Random pinning in a harmonic trellis lattice: the zero-point energy

Atoms of mass 1 on the infinite trellis lattice (the 3.3.3.4.4 tiling, of ladders joined by zigzag bonds) have one displacement x each. A site has 2 leg bonds, 1 rung bond and 2 zigzag bonds. A bond costs ½K(x_i − x_j)², with K = 4 (leg), 4 (rung) and 1 (zigzag), and each site has a tether 4x². Independently, with probability 1/5, each tether has its stiffness multiplied by 4.
Bound the quantum ground-state energy per atom, e, with ħ = 1.

Bounds and ranges, including those in percent, are rounded outwards (lower ends down, upper ends up). Gaps and other percentages come from the printed bounds.

Let ξ = 1 or 4 be the factor on a tether's stiffness, so that ξ_k = ⟨ξᵏ⟩ = 1.6, 4, 13.6, 52. With D the force-constant matrix in mass-weighted coordinates, e = ½ tr √D per atom. This is 2.312010 to 2.312011 if every ξ = 1, and 3.380928 to 3.380929 if every ξ = 4. It is jointly concave in the ξ's and, as a trace norm, jointly convex in their square roots. By Jensen's inequality, the uniform crystal with ξ = 1.6 gives e ≤ 2.5645, and that with ξ = 1.44 = ⟨√ξ⟩² gives e ≥ 2.4999. Raising one ξ lowers D^(−1/2), and with it the slope of e in any other, so e is also concave in the probability. Two pure domains thus give e ≥ 4/5 × 2.312010 + 1/5 × 3.380928 ≥ 2.5257.

At most μ₀ = 1 mode per atom can have ω > 0. The moments μ_k = tr Dᵏ per atom are sums over closed walks on the atoms. Staying has the weight (14 + 8ξ)/m, and stepping along a bond −K/m. Using one tether j times brings a factor ξ_j:
μ₁ = 14 + 8ξ₁ = 26.8
μ₂ = 246 + 224ξ₁ + 64ξ₂ = 860.4
μ₃ = 4820 + 5904ξ₁ + 2688ξ₂ + 512ξ₃ = 31981.6
μ₄ = 101254 + 154240ξ₁ + 88064ξ₂ + 6400ξ₁² + 28672ξ₃ + 4096ξ₄ = 1319609.2

Now 2e sums ω over the modes, and μ_k sums ω²ᵏ. By Hölder's inequality, e ≤ ½√(μ₀μ₁) ≤ 2.5885 and e ≥ ½√(μ₁³/μ₂) ≥ 2.3649. Polynomials that are nonnegative for ω ≥ 0 and have no odd power beyond ω, summed over the modes, do better:
(ω − 4)²(ω − 7)²(ω² + 22ω + 149) = ω⁶ − 158ω⁴ + 13605ω² − 74536ω + 116816 ≥ 0, so 149072e ≤ 116816μ₀ + 13605μ₁ − 158μ₂ + μ₃, or e ≤ 2.5322.
ω(ω − 5)²(ω − 7)²(179ω³ + 4296ω² + 37081ω + 120960) = 179ω⁸ − 27717ω⁶ + 1642929ω⁴ − 56182175ω² + 148176000ω ≥ 0, so 296352000e ≥ 56182175μ₁ − 1642929μ₂ + 27717μ₃ − 179μ₄, or e ≥ 2.5048.

Such polynomials with n double roots need the moments up to μ_2n, and the best roots are Gauss nodes. The moments are exact, from an expansion in the fluctuations of ξ with the listed number of terms.
n | μ_2n/μ_(2n−1) | terms | e ≥ | e ≤ | gap/upper bound | seconds from n − 1 to n
2 | 41.3 | 27 | 2.5104 | 2.5307 | 0.80% | 0.003
3 | 46.1 | 92 | 2.52471 | 2.52743 | 0.11% | 0.003
4 | 48.1 | 297 | 2.52672 | 2.52719 | 0.019% | 0.006
5 | 49.0 | 922 | 2.527093 | 2.527158 | 0.0026% | 0.01
6 | 49.5 | 2808 | 2.527141 | 2.527154 | 0.00051% | 0.02
7 | 49.9 | 8409 | 2.527151 | 2.527154 | 0.00012% | 0.08
In all, 2.527151 ≤ e ≤ 2.527154.

The random mixture lies 0.053% to 0.054% above two pure domains. At other probabilities, with n = 11:
probability | μ₁ | μ₂ | e ≥ | e ≤ | excess over domains
0.1 | 24.4 | 697.2 | 2.419674 | 2.419675 | 0.031% to 0.032%
0.25 | 28 | 942 | 2.580824 | 2.580825 | 0.061% to 0.062%
0.5 | 34 | 1350 | 2.848529 | 2.848530 | 0.072% to 0.073%
0.75 | 40 | 1758 | 3.115208 | 3.115209 | 0.048% to 0.049%
0.9 | 43.6 | 2002.8 | 3.274752 | 3.274753 | 0.021% to 0.022%